Spin-polarized electrons in the n = 2 Landau level at ν = 2/5 with Thomas–Fermi repulsion: bounds in the thermodynamic limit

Spin-polarized electrons are restricted to the n = 2 Landau level of the infinite plane, at filling ν = 2/5. In units of the magnetic length ℓ and e²/ℓ, the potential's Fourier transform is 2πf(q)/q with f = q/(2 + q), the level's form factor is F(q) exp(−q²/4) with F = 1 − q² + (1/8) q⁴, and a uniform background cancels the q = 0 term. Bound e, the least energy per particle of a translation-invariant state.

Bounds are rounded outwards (lower ones down, upper ones up). Gaps come from the printed numbers.

A full level has the exchange energy −X, with X = ½∫ f F² exp(−q²/2) dq ≈ 0.115415 (rounded up), and uniform Hartree–Fock has e₀ = −νX ≈ −0.04617. Fourier components b_G of the local filling add Σ b_G² U(G)/(2ν), where U is the direct minus the exchange potential. These periodic states (the crystals are triangular), averaged over translations, bound e from above. Each shows its first shells with |b_G| > 0.002, with U at the unrounded G, and r collects the other shells and the rounding.
Stripes of wave number 1, G ≈ 1.00, 2.00, 3.00: e₀ + (5/4)·[2·0.303²·(−0.041) + 2·0.094²·(−0.013) + 2·0.062²·(−0.018) + r] ≤ −0.05630, with r ≈ −0.00021.
Electron crystal, G ≈ 1.70, 2.95, 3.41: e₀ + (5/4)·[6·0.193²·(−0.010) + 6·0.048²·(−0.018) + 6·0.018²·(−0.019) + r] ≤ −0.049, with r ≈ 0.0001.
Two-electron bubbles, G ≈ 1.20, 2.09, 2.41: e₀ + (5/4)·[6·0.177²·(−0.034) + 6·0.012²·(−0.015) + 6·0.042²·(−0.020) + r] ≤ −0.05529, with r ≈ −0.000686.
Three-electron bubbles, G ≈ 0.98, 1.70, 1.97: e₀ + (5/4)·[6·0.174²·(−0.041) + 6·0.019²·(−0.010) + 6·0.047²·(−0.013) + r] ≤ −0.05662, with r ≈ −0.00072.

The pair projector on relative angular momentum m has the Fourier transform 4π L_m(q²) exp(−q²/2), with Laguerre's L_m. A positive-definite interaction costs at least its Hartree energy less its self-energy, which for that projector is ν − (−1)^m per particle. Pairs with even m don't occur, so their energies can be changed freely, and the others can be lowered. So add any pair energies w_m with w_m ≤ 0 for odd m and P(q) = f F² + 2q Σ w_m L_m(q²) ≥ 0 for q ≥ 0. Then e ≥ −X − (3/5) Σ_even w_m + (7/5) Σ_odd w_m.
With w₀, …, w₆ = −0.03933, 0, −0.02455, −0.00316, −0.03556, −0.00327, 0, Σ w_m L_m(x) = −0.10587 + 0.21717 x − 0.28009 x²/2! + 0.1781 x³/3! − 0.05191 x⁴/4! + 0.00327 x⁵/5!, at x = q². An exact root count shows P ≥ 0, with local minima of 5.0×10⁻⁶ at q ≈ 1.10, 1.4×10⁻⁵ at q ≈ 2.65 and 0.016 at q ≈ 3.92. So e ≥ −0.115415 + (−3/5)·(−0.09944) + (7/5)·(−0.00643) ≥ −0.06476.
With w₀, …, w₈ = −0.04339, 0, −0.02615, −0.00533, −0.03767, −0.00454, −0.00062, 0, 0.00005, Σ w_m L_m(x) = −0.11765 + 0.24499 x − 0.32146 x²/2! + 0.21101 x³/3! − 0.06617 x⁴/4! + 0.00546 x⁵/5! + 0.00078 x⁶/6! − 0.0004 x⁷/7! + 0.00005 x⁸/8!, at x = q². An exact root count shows P ≥ 0, with local minima of 2.9×10⁻⁵ at q ≈ 1.13, 0.00067 at q ≈ 2.63 and 0.026 at q ≈ 3.78. So e ≥ −0.115415 + (−3/5)·(−0.10778) + (7/5)·(−0.00987) ≥ −0.06457.

The table gives the best such bound, with w_m to six places, as more m are used, so its rows are separate certificates that can beat the more coarsely rounded working above. It also describes the dual optimum (uncertified): the rings where P = 0, which carry all its structure factor, and its pairs per particle in each channel, which would be 4/5 without correlations.
m ≤ | e ≥ | gap | first rings, q | pairs, m = 1, 3, … | time
0 | −0.11542 | 563% | – | – | 60 ms
2 | −0.11542 | 563% | – | – | 0.2 s
4 | −0.11542 | 563% | – | – | 0.1 s
6 | −0.06475 | 78% | 1.10, 2.65, 3.93 | 0.86, 0, 0 | 0.4 s
8 | −0.06454 | 76% | 1.13, 2.64, 3.84 | 0.81, 0, 0, 2.45 | 0.4 s
12 | −0.06453 | 76% | 1.13, 2.63, 3.77 | 0.82, 0, 0, 2.49 | 0.2 s
20 | −0.06453 | 76% | 1.13, 2.63, 3.65 | 0.81, 0, 0, 2.54 | 1 s
32 | −0.06453 | 76% | 1.13, 2.63, 3.57 | 0.82, 0, 0, 2.51 | 1 s
So −0.06453 ≤ e ≤ −0.05662, with the lower bound from the row m ≤ 12, whose own certificate isn't printed. Gaps are shares of e₀ − (−0.05662) = 0.01045, and include the trial state's error.

Other fillings, with m ≤ 20:
ν | e ≥ | e ≤ | best state tried
1/6 | −0.03457 | −0.03198 | electron crystal
1/4 | −0.04590 | −0.04177 | two-electron bubbles
1/3 | −0.05640 | −0.05013 | two-electron bubbles
1/2 | −0.07385 | −0.06648 | stripes of wave number 1